Overlapping pair projectors on a graph of eight sites and eight bonds

Each site has d states, and Pᵢⱼ projects two sites on the pair state (i,j) = Σₖ|kk⟩/√d. Enclose the lowest eigenvalue E₀ of
  (a) H = −P₁₂ − P₂₃ − P₂₄ − P₃₅ − P₄₆ − P₅₇ − P₆₇ − P₇₈, with d = 3
  (b) H = −3P₁₂ − 3P₂₃ − 3P₂₄ − 2P₃₅ − 2P₄₆ − 3P₅₇ − 3P₆₇ − 3P₇₈, with d = 5
  (c) H = −4P₁₂ − 4P₂₃ − 4P₂₄ − 3P₃₅ − 3P₄₆ − 4P₅₇ − 4P₆₇ − 4P₇₈, with d = 3

Bounds, including intermediate ones, are rounded outwards (lower ones down, upper ones up). Percentages come from the rounded numbers as printed.

(a) Giving each term its own lowest eigenvalue, E₀ ≥ −8. Two projectors that share a site obey PP′P = P/d², so their ranges overlap by 1/d. Divide each bond's coupling into weights w for its two ends. Around one site, Σ wP is then at most the top eigenvalue of the Gram matrix with diagonal w and other entries √(ww′)/d. That matrix is diagonal plus rank one, so a number λ, no less than any w, is at least that eigenvalue if Σ w/(dλ − (d − 1)w) ≤ 1. Split −H into the left sides of
  P₁₂ + (1/2)P₂₃ + (1/2)P₂₄ ≤ 1.21, as 1/1.63 + 0.5/2.63 + 0.5/2.63 ≤ 0.9938
  (1/2)P₂₃ + (1/2)P₃₅ ≤ 2/3, as 0.5/1 + 0.5/1 = 1
  (1/2)P₂₄ + (1/2)P₄₆ ≤ 2/3, as 0.5/1 + 0.5/1 = 1
  (1/2)P₃₅ + (1/2)P₅₇ ≤ 2/3, as 0.5/1 + 0.5/1 = 1
  (1/2)P₄₆ + (1/2)P₆₇ ≤ 2/3, as 0.5/1 + 0.5/1 = 1
  (1/2)P₅₇ + (1/2)P₆₇ + P₇₈ ≤ 1.21, as 0.5/2.63 + 0.5/2.63 + 1/1.63 ≤ 0.9938
So E₀ ≥ −763/150 ≥ −5.0867.

For an upper bound, take 3a + b + c with a = (1,2)(3,5)(4,6)(7,8), b = (1,2)(3,5)(4,8)(6,7), c = (1,2)(3,8)(4,6)(5,7). Two such products, drawn together, form loops, and overlap by d^(loops − pairs). Pᵢⱼ multiplies that by 1 if i and j are an odd number of steps apart on a loop, by 1/d if an even number, and by 1/d² if on different loops. So
  ⟨a|H|a⟩ = −(4 + 4/9) = −40/9
  ⟨a|b⟩ = 1/3, ⟨a|H|b⟩ = −(1/3)(5 + 3/9) = −16/9
  ⟨a|c⟩ = 1/3, ⟨a|H|c⟩ = −(1/3)(5 + 3/9) = −16/9
  ⟨b|H|b⟩ = −(3 + 5/9) = −32/9
  ⟨b|c⟩ = 1/9, ⟨b|H|c⟩ = −(1/9)(6 + 2/9) = −56/81
  ⟨c|H|c⟩ = −(3 + 5/9) = −32/9
and ⟨H⟩ = [9·(−40/9) + 6·(−16/9) + 6·(−16/9) − 32/9 + 2·(−56/81) − 32/9]/[9 + 6·(1/3) + 6·(1/3) + 1 + 2·(1/9) + 1] = −5656/1233 ≤ −4.5871.

Hence −5.0867 ≤ E₀ ≤ −4.5871, a gap of 14% of the trial energy's depth below the spectrum's mean (at −8/9). Numerically (uncertified) E₀ ≈ −4.7675, so the lower bound has 64% of the slack.

(b) Term by term, E₀ ≥ −22. Split −H into the left sides of
  3P₁₂ + 2P₂₃ + 2P₂₄ ≤ 3.46, as 3/5.3 + 2/9.3 + 2/9.3 ≤ 0.9962
  P₂₃ + P₃₅ ≤ 1.2, as 1/2 + 1/2 = 1
  P₂₄ + P₄₆ ≤ 1.2, as 1/2 + 1/2 = 1
  P₃₅ + P₅₇ ≤ 1.2, as 1/2 + 1/2 = 1
  P₄₆ + P₆₇ ≤ 1.2, as 1/2 + 1/2 = 1
  2P₅₇ + 2P₆₇ + 3P₇₈ ≤ 3.46, as 2/9.3 + 2/9.3 + 3/5.3 ≤ 0.9962
So E₀ ≥ −11.72.

For an upper bound, take 4a + b + c with a = (1,2)(3,5)(4,6)(7,8), b = (1,2)(3,5)(4,8)(6,7), c = (1,2)(3,8)(4,6)(5,7). So
  ⟨a|H|a⟩ = −(10 + 12/25) = −262/25
  ⟨a|b⟩ = 1/5, ⟨a|H|b⟩ = −(1/5)(13 + 9/25) = −334/125
  ⟨a|c⟩ = 1/5, ⟨a|H|c⟩ = −(1/5)(13 + 9/25) = −334/125
  ⟨b|H|b⟩ = −(8 + 14/25) = −214/25
  ⟨b|c⟩ = 1/25, ⟨b|H|c⟩ = −(1/25)(16 + 6/25) = −406/625
  ⟨c|H|c⟩ = −(8 + 14/25) = −214/25
and ⟨H⟩ = [16·(−262/25) + 8·(−334/125) + 8·(−334/125) − 214/25 + 2·(−406/625) − 214/25]/[16 + 8·(1/5) + 8·(1/5) + 1 + 2·(1/25) + 1] = −1882/175 ≤ −10.7542.

Hence −11.72 ≤ E₀ ≤ −10.7542, a gap of 9.8% of the trial energy's depth below the spectrum's mean (at −22/25).

(c) Term by term, E₀ ≥ −30. Split −H into the left sides of
  4P₁₂ + 3P₂₃ + 3P₂₄ ≤ 5.64, as 4/8.92 + 3/10.92 + 3/10.92 ≤ 0.9979
  P₂₃ + (3/2)P₃₅ ≤ 1.73, as 1/3.19 + 1.5/2.19 ≤ 0.9985
  P₂₄ + (3/2)P₄₆ ≤ 1.73, as 1/3.19 + 1.5/2.19 ≤ 0.9985
  (3/2)P₃₅ + P₅₇ ≤ 1.73, as 1.5/2.19 + 1/3.19 ≤ 0.9985
  (3/2)P₄₆ + P₆₇ ≤ 1.73, as 1.5/2.19 + 1/3.19 ≤ 0.9985
  3P₅₇ + 3P₆₇ + 4P₇₈ ≤ 5.64, as 3/10.92 + 3/10.92 + 4/8.92 ≤ 0.9979
So E₀ ≥ −91/5 = −18.2.

For an upper bound, take 3a + b + c with a = (1,2)(3,5)(4,6)(7,8), b = (1,2)(3,5)(4,8)(6,7), c = (1,2)(3,8)(4,6)(5,7). So
  ⟨a|H|a⟩ = −(14 + 16/9) = −142/9
  ⟨a|b⟩ = 1/3, ⟨a|H|b⟩ = −(1/3)(18 + 12/9) = −58/9
  ⟨a|c⟩ = 1/3, ⟨a|H|c⟩ = −(1/3)(18 + 12/9) = −58/9
  ⟨b|H|b⟩ = −(11 + 19/9) = −118/9
  ⟨b|c⟩ = 1/9, ⟨b|H|c⟩ = −(1/9)(22 + 8/9) = −206/81
  ⟨c|H|c⟩ = −(11 + 19/9) = −118/9
and ⟨H⟩ = [9·(−142/9) + 6·(−58/9) + 6·(−58/9) − 118/9 + 2·(−206/81) − 118/9]/[9 + 6·(1/3) + 6·(1/3) + 1 + 2·(1/9) + 1] ≤ −16.4655.

Hence −18.2 ≤ E₀ ≤ −16.4655, a gap of 13% of the trial energy's depth below the spectrum's mean (at −10/3). Numerically E₀ ≈ −17.3669, so the upper bound has 52% of the slack.